The π population of C4 in biphenylene from energy bounds alone

Biphenylene, C₁₂H₈, has the SMILES c1ccc2c(c1)-c1ccccc1-2, whose order numbers its heavy atoms. It is held planar, with these (y, z) in Å and their images under y → −y and z → −z: C1 (0.70, 3.12), C3 (−1.45, 1.92), C4 (−0.71, 0.75). Hydrogens lie on the outer bisectors, with C–H = 1.09 Å. Ĥ is the Coulomb Hamiltonian of 8 of its 12 valence π electrons (72 electrons in all are frozen) in 9 orbitals: π₃² π₄² π₅² π₆² of Hartree–Fock (RHF) in 6-31G, and the lowest 5 of the 6 virtual π combinations closest to the STO-3G space. Its rounded integrals define a finite-basis problem, not the continuum one. Energies are in mEh, with totals counted from E(RHF) = −458.842 Eh. The Fock levels are π₃ −383, π₄ −364, π₅ −327, π₆ −265, π₇ 158, π₈ 191, π₉ 276, π₁₀ 283 and π₁₁ 411. Percentages are uncertified weights of vectors in excitations i → a of the RHF determinant (only the largest are listed).

ψ is the lowest of 1368 ¹Ag states (in D₂h), and A is the π population of C4, the number of electrons in its atomic orbital, averaged over its D₂h images. Operators are projected on these states. Atomic orbitals are the valence STO-3G functions, projected on all valence π orbitals, inactive ones included, and Löwdin-orthogonalized. Enclose ⟨A⟩ in ψ from the concavity of the lowest energy of Ĥ + λA, using a sharp floor under the second level and these trial states, found anew at each λ in fixed orbitals: Ritz vectors in the Hartree–Fock determinant's Krylov spaces. Bounds are rounded outwards. Widths are taken from the printed bounds; other table entries, intermediate steps and diagnostics use unrounded values.

As exceptions, the worked example's bounds on ⟨A⟩, its δ, each λ* and ratios quoted in the text come from the printed numbers. The Ritz bound U is rounded up, and Temple's L down.

Shell by shell, RHF gives 0.4011 (frozen electrons) + 2×0.0649 (π₃) + 2×0.0721 (π₄) + 2×0.0337 (π₅) + 2×0.1203 (π₆) ≈ 0.983. A's spectrum lies between A₋ = 0.4 and A₊ = 1.72. With ψ as a trial state, the lowest ¹Ag level of Ĥ + λ(A − 0.98) obeys E₀(λ) ≤ E₀(0) + λ(⟨A⟩ − 0.98). So ⟨A⟩ is enclosed by a Ritz bound U ≥ E₀(0) and Temple's L = E − σ²/(β − E) ≤ E₀(±λ), where E and σ are a trial state's mean energy and spread. β is the second level (at λ = 0, 41% π₄ → π₇) rounded down, and is proved by an untimed Cholesky factorization after lifting the lowest state. λ is in mEh.

Krylov 4 (4 functions) has U = −76.32. At λ = 200, L = −78.828 − 29.236²/(218 + 78.828) ≈ −81.71, so ⟨A⟩ ≥ 0.98 + (−81.71 + 76.32)/200 ≈ 0.953. At λ = −200, L = −80.325 − 31.266²/(212 + 80.325) ≈ −83.67, so ⟨A⟩ ≤ 0.98 + (−76.32 + 83.67)/200 ≈ 1.017.
λ | E | σ | β | L | ⟨A⟩
−1000 | −162.48 | 60.0 | 133 | −174.66 | ≤ 1.079
−500 | −98.71 | 38.3 | 193 | −103.75 | ≤ 1.035
−200 | −80.33 | 31.3 | 212 | −83.67 | ≤ 1.017
−100 | −77.50 | 29.9 | 216 | −80.55 | ≤ 1.023
−50 | −76.71 | 29.3 | 217 | −79.65 | ≤ 1.047
0 | −76.32 | 29.0 | 218 | −79.18 | –
50 | −76.34 | 28.8 | 218 | −79.16 | ≥ 0.923
100 | −76.77 | 28.8 | 218 | −79.58 | ≥ 0.947
200 | −78.83 | 29.2 | 218 | −81.71 | ≥ 0.953
500 | −94.55 | 35.1 | 207 | −98.63 | ≥ 0.935
1000 | −151.20 | 59.1 | 155 | −162.61 | ≥ 0.893

Summed over excited states, the uncertified curvature −E₀″(0) is χ = 2×0.0308²/349 (35% π₆² → π₇²) + 2×0.116²/411 (39% π₆ → π₁₀) + 2×0.126²/457 (33% π₅ → π₉) + 2×0.0429²/513 (24% π₄ → π₁₁) + … ≈ 0.000165. If the uncertainty δ = U − L(0) = 2.86 and χ stayed constant, ±λ would give a width of 2δ/λ + χλ, which is least, 0.061, at λ* = √(5.72/0.000165) ≈ 190. Of the actual 0.064, rounding aside, about 52% comes from curvature, 36% from the errors of L and the rest from the error of U. Upper bounds E cannot replace L: doing so at λ = ±2 would claim [0.98350, 0.98382], and miss the true 0.98408.

For each trial space, trying round λ in a range set by λ*, the excitation gap and A's spread, and with the width in units of 0.00104, the distance from RHF's 0.98304 to the uncertified true 0.98408:
trial | dimension | ms each | δ | λ* | best λ tried | lower | upper | width
RHF | 1 | <0.1 | 270 | 1800 | ±500 | A₋ | A₊ | 1300
Krylov 2 | 2 | 2 | 39 | 690 | ±500 | 0.83 | 1.14 | 300
Krylov 4 | 4 | 4 | 2.9 | 190 | ±200 | 0.953 | 1.017 | 62
Krylov 6 | 6 | 5 | 0.24 | 54 | ±50 | 0.975 | 0.994 | 18
Krylov 8 | 8 | 6 | 0.037 | 21 | ±20 | 0.9805 | 0.9877 | 6.9
Krylov 12 | 12 | 9 | 0.00022 | 1.6 | ±2 | 0.98380 | 0.98437 | 0.55

From Krylov 4 to Krylov 12, δ shrinks 13000-fold and the width 110-fold. The RHF value, 0.983045, is first excluded by Krylov 12, and that proves that correlation in this space raises ⟨A⟩ by 0.00075 to 0.00133. Of the uncertified shift, 0.00104, changes of occupation (chiefly π₄ −0.047, π₅ −0.055, π₆ −0.071, π₇ +0.067 and π₈ +0.057) supply 0.00137. The other −0.00033 is off-diagonal, A_pq times the density matrix, with its largest terms from π₇–π₁₁ (2×0.0737×(−0.00776) ≈ −0.0011), π₅–π₉ (2×0.0502×(−0.0101) ≈ −0.0010) and π₆–π₁₀ (2×0.103×0.00334 ≈ 0.00069).